Sturmian bounds for Li₂H₂⁷⁺ as a rhombus

Nuclei 1,2 (charge 3) are at height z = 0, 1.5 from the z axis, at azimuths 0° and 180°; nucleus 3 (charge 1) is at (0,0,3); nucleus 4 (charge 1) is at (0,0,−3). They are held fixed. An electron in ℝ³, at distances r₁, …, r₄ from them, has H = −½Δ − 3/r₁ − 3/r₂ − 1/r₃ − 1/r₄ in atomic units. We enclose its ground energy E.

Bounds are rounded outwards (lower ones down, upper ones up), and the ratios Mv/v up for E's lower bound and down for its upper one. Gaps and percentages of −E come from the printed bounds.

The point group D₂h makes the sites within {1,2} and {3,4} equivalent. The table gives the distances Rᵢⱼ, the potential of the other charges Zⱼ, and ⟨H⟩ (rounded up) in each nucleus's own 1s orbital. Distances, overlaps and matrices are shown rounded, but used unrounded.
site | to 1 | to 2 | to 3 | to 4 | Σ Zⱼ/Rᵢⱼ | 1s energy
1 | 0 | 3 | 3.35 | 3.35 | 1.60 | −6.09
3 | 3.35 | 3.35 | 0 | 6 | 1.96 | −2.44
Site 1 gives E ≤ −6.09, and merging all 8 units of charge gives E ≥ −32.

In the inner product of −½Δ + k²/2, k/rᵢ = Σₙ Pᵢₙ/n, where Pᵢₙ projects on the n² Sturmians of shell n about site i (hydrogen orbitals, all with exponent k). So H ≥ −k²/2 exactly when K = Σ ZᵢPᵢₙ/n is at most k (Birman–Schwinger). Past shell N, replacing 1/n by 1/(N+1) raises K and gives a lower bound on E, while replacing it by 0 gives an upper bound. As Σₙ Pᵢₙ = 1, either leaves a finite matrix.

For N = 1, K ≤ 4 + ½Σ ZᵢPᵢ₁, and that sum's nonzero eigenvalues are those of Mᵢⱼ = S(Rᵢⱼ)Zⱼ, with the overlap S(R) = (1+kR)e^(−kR). For a positive v, the top one lies between the least and greatest (Mv)ᵢ/vᵢ (Collatz–Wielandt). At k = 5.6, S(3) = 9.0×10⁻⁷ and the rest are under 0.0005. With v = 1 the greatest ratio is 3.001. So K ≤ 4 + 3.001/2 ≤ 5.6, and E ≥ −15.68.
For the upper bound, K ≥ Σ ZᵢPᵢ₁. At k = 2.95, S(3) = 0.0014, S(3.35) = 0.00055 and the rest are under 0.0005. With v = 1 on {1,2} alone the least ratio is 3.004. So K reaches 3.004 ≥ 2.95, and E ≤ −4.35125.

For N = 2, K ≤ 8/3 + Σ Zᵢ(2Pᵢ₁/3 + Pᵢ₂/6). The ground state is positive, hence symmetric, which leaves 6 functions: the 1s, the 2s and the 2p that points away from the centroid, each summed over equivalent sites and divided by the root of their number. With w = kR, overlaps along a bond are e^(−w) times −2w²/3 (1s, 2s), 1+w−2w²/3+w³/3 (2s, 2s), 2w(1+w)/3 (1s, facing 2p), w(1+w−w²)/3 (2s, facing 2p), 1+w−w³/3 (parallel 2pσ) and 1+w+w²/3 (2pπ). At k = 4.7, let G be the Gram matrix, and d be 4.7 − 8/3 divided by 2Zᵢ/3 or Zᵢ/6. Then G ≤ diag(d) proves K ≤ k.
G | 1s on 1,2 | 2s on 1,2 | 2p on 1,2 | 1s on 3,4 | 2s on 3,4 | 2p on 3,4 | d
1s on 1,2 | 1.000 | −0.0001 | −0.0001 | 5×10⁻⁶ | −5×10⁻⁵ | −4×10⁻⁵ | 61/60
2s on 1,2 | −0.0001 | 1.001 | 0.001 | −5×10⁻⁵ | 0.0003 | 0.0003 | 61/15
2p on 1,2 | −0.0001 | 0.001 | 1.001 | −2×10⁻⁵ | 0.0002 | 0.0002 | 61/15
1s on 3,4 | 5×10⁻⁶ | −5×10⁻⁵ | −2×10⁻⁵ | 1.000 | 0.000 | 0.000 | 3.05
2s on 3,4 | −5×10⁻⁵ | 0.0003 | 0.0002 | 0.000 | 1.000 | 0.000 | 12.2
2p on 3,4 | −4×10⁻⁵ | 0.0003 | 0.0002 | 0.000 | 0.000 | 1.000 | 12.2
diag(d) − G has the positive pivots 0.0167, 3.07, 3.07, 2.05, 11.2 and 11.2, so E ≥ −11.045.

More shells, with k tuned, give these bounds in interval arithmetic. Only functions invariant under D₂h are needed, as the ground state is positive.
N | functions | tail 8/(N+1) | lower | upper | gap/(−E) | time
1 | 2 | 4 | −15.2 | −4.5 | 177% | 10 ms
2 | 6 | 8/3 | −10.9 | −4.5 | 106% | 9 ms
3 | 14 | 2 | −9.04 | −4.52 | 75% | 10 ms
4 | 26 | 8/5 | −8.01 | −4.62 | 56% | 10 ms
6 | 68 | 8/7 | −6.94 | −5.16 | 29% | 20 ms
8 | 140 | 8/9 | −6.52 | −5.60 | 15% | 40 ms
12 | 406 | 8/13 | −6.26 | −5.91 | 5.8% | 0.2 s
16 | 888 | 8/17 | −6.18 | −6.01 | 2.8% | 0.8 s
20 | 1650 | 8/21 | −6.149 | −6.052 | 1.6% | 3.3 s
From N = 12 to 20 the gap falls like N^−2.5. At N = 20 the printed upper bound still doesn't beat site 1's single orbital, −6.09. An uncertified Ritz calculation in 226 Gaussians gives −6.109.

A cut only misprices the weight beyond it. Here, uncertified, are the N = 20 trial state's weights ⟨Pᵢₙ⟩ in percent, the Gaussians' ⟨1/rᵢ⟩ = −∂E/∂Zᵢ, and the same derivative of the N = 2 lower bound.
site | n=1 | 2 | 3 | 4 | 5 | 6 | 7 | 8 | 9 | 10 | n>10 | ⟨1/rᵢ⟩ | at N=2
1 | 48.3 | 1.7 | 0.2 | 0.6 | 2.7 | 6.7 | 8.8 | 5.9 | 4.2 | 3.4 | 17.5 | 1.66 | 3.11
3 | <0.1 | <0.1 | <0.1 | 0.4 | 2.2 | 7.5 | 13.8 | 14.3 | 11.5 | 8.7 | 41.6 | 0.299 | 1.56
So ⟨−½Δ⟩ ≈ −6.109 + 6×1.66 + 2×0.299 ≈ 4.4. Cutting only some sites from 16 shells to 2 drops the lower bound from −6.179 to −8.670 for {1,2} (41% of −E) and −7.802 for {3,4} (27%).

Taking one nucleus away, with the others fixed, releases its repulsion less the rise in E:
removed | N | new E | repulsion lost | net energy released
1 | 15 | [−5.137, −5.038] | [4.788, 4.789] | [3.67, 3.88]
3 | 15 | [−5.88, −5.71] | [1.955, 1.956] | [1.51, 1.79]
Losing nucleus 1 provably releases most among these.